Is there a gap in a chain of 4 species with biased exchange?

Each site of an infinite chain has the states |0⟩, |1⟩, |2⟩, |3⟩, and H = Σhᵢ, where hᵢ acts on 2 consecutive sites as P₁ + P₂ + P₃ + P₄ + P₅, with orthogonal projectors on
P₁: |01⟩ − 2|10⟩
P₂: |02⟩ − 2|20⟩
P₃: 2|03⟩ − 3|30⟩
P₄: |12⟩ − 2|21⟩
P₅: |13⟩ − 2|31⟩
Bound Δ, the infimum of the positive spectrum over all finite defects and domain walls between zero-energy states.

All bounds are rounded outwards (lower ones down, upper ones up). The factor after “at least” comes from the printed bounds, and is rounded down.

The moves conserve the counts N(1), N(2) and N(3). Up to period 3, the repeating patterns on which no term acts are 0, 1, 2, 3, 23, 223 and 233.

Upper bounds. H maps a finite defect in such patterns only to other shapes and positions of it, and any positive level among these is at least Δ (z is the Bloch phase per step, tried at ±1). A search of hundreds of defects for low levels gave these examples:
- …000 1 000… only hops, in steps of 1. On it 5H = 5 − 2z − 2z⁻¹. At z = 1 this is 1/5.
- …000 3 000… only hops, in steps of 1. On it 13H = 13 − 6z − 6z⁻¹. At z = 1 this is 1/13.

On 3 sites, h₁+h₂ splits the strings on which it acts into connected classes:
001 010 100 (and 9 more with this spectrum): [[1,−2,0], [−2,5,−2], [0,−2,4]]/5, eigenvalues 0, 3/5, 7/5
003 030 300 (and 1 more with this spectrum): [[4,−6,0], [−6,13,−6], [0,−6,9]]/13, eigenvalues 0, 7/13, 19/13
012 021 102 120 201 210: [[2,−2,−2,0,0,0], [−2,5,0,0,−2,0], [−2,0,5,−2,0,0], [0,0,−2,5,0,−2], [0,−2,0,0,5,−2], [0,0,0,−2,−2,8]]/5, eigenvalues 0, 3/5 (×2), 7/5 (×2), 2
013 031 103 130 301 310: [[26,−26,−26,0,0,0], [−26,72,0,0,−30,0], [−26,0,72,−30,0,0], [0,0,−30,58,0,−26], [0,−30,0,0,58,−26], [0,0,0,−26,−26,104]]/65, characteristic polynomial x(x − 2)(325x² − 650x + 252)², eigenvalues 0, (65 − √949)/65 (×2), (65 + √949)/65 (×2), 2
023 203 230: [[13,−26,0], [−26,72,−30], [0,−30,45]]/65, characteristic polynomial x(65x² − 130x + 49), eigenvalues 0, (65 − 4√65)/65, (65 + 4√65)/65
032 302 320: [[20,−30,0], [−30,58,−26], [0,−26,52]]/65, characteristic polynomial x(65x² − 130x + 56), eigenvalues 0, (65 − 3√65)/65, (65 + 3√65)/65

Lower bounds. Let εₘ be the least nonzero level of m consecutive terms with open ends. Terms more than 1 apart commute, so their products are ≥ 0, and ‖h‖ ≤ 1. Squaring the block and adding its translates, as Knabe did, then gives Δ ≥ (mεₘ − 1)/(m − 1). Gosset and Mozgunov's weights j(m + 1 − j) on the terms give (35/32)(ε₅ − 1/7) at m = 5. A semidefinite program also finds a γ for which H² − γH splits into positive m-term pieces and positive distant products, so Δ ≥ γ.
m | largest matrix | εₘ ≥ | in the class of | Knabe | Gosset–Mozgunov | unknowns in the program | γ | seconds
2 | 6 | 0.5038 | 023 | 0.0076 | 0.0076 | 5 | 0.0769230 | 0.06
3 | 12 | 0.3223 | 0233 | none | 0.0309 | – | not run | 0.03
4 | 30 | 0.2370 | 02333 | none | 0.0440 | – | not run | 0.08
5 | 90 | 0.1898 | 023333 | none | 0.0513 | – | not run | 0.3

A short certificate, checked exactly, is M = {h₁,h₂} + ΣᵢΣ_P aᵢ(P) Pᵢ ≥ 0, where h = ΣP:
projector | a₁, a₂ | 1 − Σa
P₁ | 2/3, 10/39 | 1/13
P₂ | 3/5, 21/65 | 1/13
P₃ | 6/13, 6/13 | 1/13
P₄ | 1/2, 11/26 | 1/13
P₅ | 2/5, 34/65 | 1/13
The anticommutators have total weight 1 at distance 1, as in H², and farther terms commute and have products ≥ 0. So the translates of M add up to at most H² − (1/13)H, and Δ ≥ 1/13. On the tightest classes of connected states on which a term acts, M is
001 010 100 (and 1 more with this spectrum): [[50,−178,156], [−178,642,−572], [156,−572,520]]/975, characteristic polynomial x(24375x² − 30300x + 224), eigenvalues 0, 0.00744, 1.24
002 020 200 (and 1 more with this spectrum): [[21,−68,52], [−68,227,−182], [52,−182,156]]/325, characteristic polynomial x(8125x² − 10100x + 231), eigenvalues 0, 0.0233, 1.22
003 030 300 (and 1 more with this spectrum): [[24,−60,36], [−60,150,−90], [36,−90,54]]/169, eigenvalues 0 (×2), 228/169
012 021 102 120 201 210: [[581,−642,−832,312,312,0], [−642,1518,312,0,−1248,312], [−832,312,1790,−1032,0,312], [312,0,−1032,1323,312,−1638], [312,−1248,0,312,1660,−1448], [0,312,312,−1638,−1448,3676]]/1950, eigenvalues 0, 0.0279, 0.0557, 1.24, 1.27, …
013 031 103 130 301 310: eigenvalues 0, 0.00237, 0.0208, 1.40, 1.47, …
023 203 230: [[507,−1534,780], [−1534,4708,−2460], [780,−2460,1350]]/4225, characteristic polynomial x(4225x² − 6565x + 98), eigenvalues 0, 0.0151, 1.54
032 302 320: [[600,−1290,780], [−1290,2793,−1716], [780,−1716,1092]]/4225, characteristic polynomial x(54925x² − 58305x + 504), eigenvalues 0, 0.00872, 1.05
132 312 321: [[52,−156,104], [−156,471,−318], [104,−318,220]]/650, characteristic polynomial x(16250x² − 18575x + 126), eigenvalues 0, 0.00682, 1.14

The certificate meets the last defect's level, so Δ = 1/13 exactly. The level ε₅ exceeds Δ by a factor of at least 2.4.